Relaxation of a shock in a biased exclusion process with up to 2 particles a site

A particle hops from a site with a to a neighbour with b at rate u(a)v(b) times 16/17 to the right and 1/17 to the left, where u(1…2) = 1, 4 and v(0…1) = 1, 3. Detailed balance makes minus the generator similar to a symmetric H = Σhᵢ on the infinite chain. Bound Δ, the infimum of its positive spectrum over finite changes to the empty chain, the full chain and the kink that is empty on the left and full on the right.

All bounds are rounded outwards (lower ones down, upper ones up). The percentage width comes from the printed bounds, as does the percentage after “more than”, which is rounded up.

By occupations, minus the generator has these nonzero blocks on one bond:
01 10: [[1,−1], [−16,16]]/17, eigenvalues 0, 1
02 11 20: [[4,−4,0], [−48,51,−3], [0,−64,64]]/17, characteristic polynomial x(289x² − 2023x + 3340), eigenvalues 0, (119 − 3√89)/34, (119 + 3√89)/34
12 21: [[12,−12], [−192,192]]/17, eigenvalues 0, 12
The largest eigenvalue of any block is at most 12. The slowest blocks on two bonds are
001 010 100: [[1,−1,0], [−16,17,−1], [0,−16,16]]/17, eigenvalues 0, 13/17, 21/17
002 011 020 101 110 200: [[4,−4,0,0,0,0], [−48,52,−3,−1,0,0], [0,−64,68,0,−4,0], [0,−16,0,17,−1,0], [0,0,−48,−16,67,−3], [0,0,0,0,−64,64]]/17, eigenvalues 0, 0.955, 2.54, 3.12, 4.19, …
012 021 102 111 120 201 210: [[13,−12,−1,0,0,0,0], [−192,196,0,−4,0,0,0], [−16,0,20,−4,0,0,0], [0,−48,−48,102,−3,−3,0], [0,0,0,−64,76,0,−12], [0,0,0,−64,0,65,−1], [0,0,0,0,−192,−16,208]]/17, eigenvalues 0, 1.09, 3.18, 3.78, 6.45, …
022 112 121 202 211 220: [[4,−4,0,0,0,0], [−48,63,−12,−3,0,0], [0,−192,204,0,−12,0], [0,−64,0,68,−4,0], [0,0,−192,−48,243,−3], [0,0,0,0,−64,64]]/17, eigenvalues 0, 2.53, 3.70, 4.41, 10.9, …
122 212 221: [[12,−12,0], [−192,204,−12], [0,−192,192]]/17, eigenvalues 0, 156/17, 252/17

Upper bounds. A lone particle or hole has the band w(1 − (8/17)cos k), with w = 1 or 12, so Δ ≤ 9/17. A kink's sector has exactly one zero mode, so by min–max the second level of any truncation is at least Δ. The configurations …00122…, …001022…, …002122…, …0010022…, …0011122…, …0022122… give [[13,−1,−12,0,0,0], [−16,21,0,−1,−4,0], [−192,0,208,0,−4,−12], [0,−16,0,21,0,0], [0,−48,−48,0,115,0], [0,0,−192,0,0,208]]/17, whose lowest level is about 0.00791 and whose second is at most 0.978. A droplet, a few particles in the empty chain or holes in the full one, has no zero mode, so its first level counts. It is taken up to translation, at k = 0. Keeping more and more configurations:
sector of | configurations kept | Δ ≤ | seconds, including any abandoned larger truncations
…0022… | 5, 19, 147 | 1.73, 0.783, 0.581 | 0.7
…00122… | 6, 22, 164 | 0.978, 0.694, 0.572 | 0.7
…00200… | 3, 5, 9, 15, 31 | 1.79, 1.30, 1.13, 1.09, 1.07 | 0.04
…002100… | 8, 19, 53, 134, 526 | 3.04, 2.35, 1.83, 1.68, 1.61 | 1
…22022… | 3, 5, 9, 15, 31 | 3.73, 3.73, 3.73, 3.73, 3.73 | 0.05
…220122… | 8, 19, 53, 134, 526 | 3.75, 3.75, 3.75, 3.75, 3.75 | 0.9

Lower bounds. Let εₘ be the least nonzero level of m consecutive terms with open ends. Terms more than 1 apart commute, so their products are ≥ 0, and ‖h‖ ≤ 12. Squaring the block and adding its translates, as Knabe did, then gives Δ ≥ (mεₘ − 12)/(m − 1), which no length below makes positive. More flexibly, a semidefinite program makes Σᵢⱼhᵢhⱼ/(m − |i − j|) − γΣhᵢ/m + Y⊗1 − 1⊗Y ≥ 0 on the block, where Y acts on the excited states of m − 1 terms, within each class of strings that they connect. Over all translates Y cancels and only distant products are missing, so H² ≥ γH and Δ ≥ γ.
m | largest matrix | εₘ ≥ | particles in it | unknowns in Y | γ | seconds
2 | 7 | 13/17 | 1 | 5 | 0.529411 | 0.02
3 | 19 | 0.6672 | 1 | – | not run | <0.01
4 | 51 | 0.6192 | 1 | – | not run | <0.01
5 | 141 | 0.5924 | 1 | – | not run | 0.03
6 | 393 | 0.5760 | 1 | – | not run | 0.3

At m = 2, setting Y = 0 costs under 0.1% of γ.

So 0.529411 ≤ Δ ≤ 9/17, a width of under 0.001% of the upper bound. No kink or droplet has a positive level more than 0.00015% below the lower of the lone particle's and hole's bands.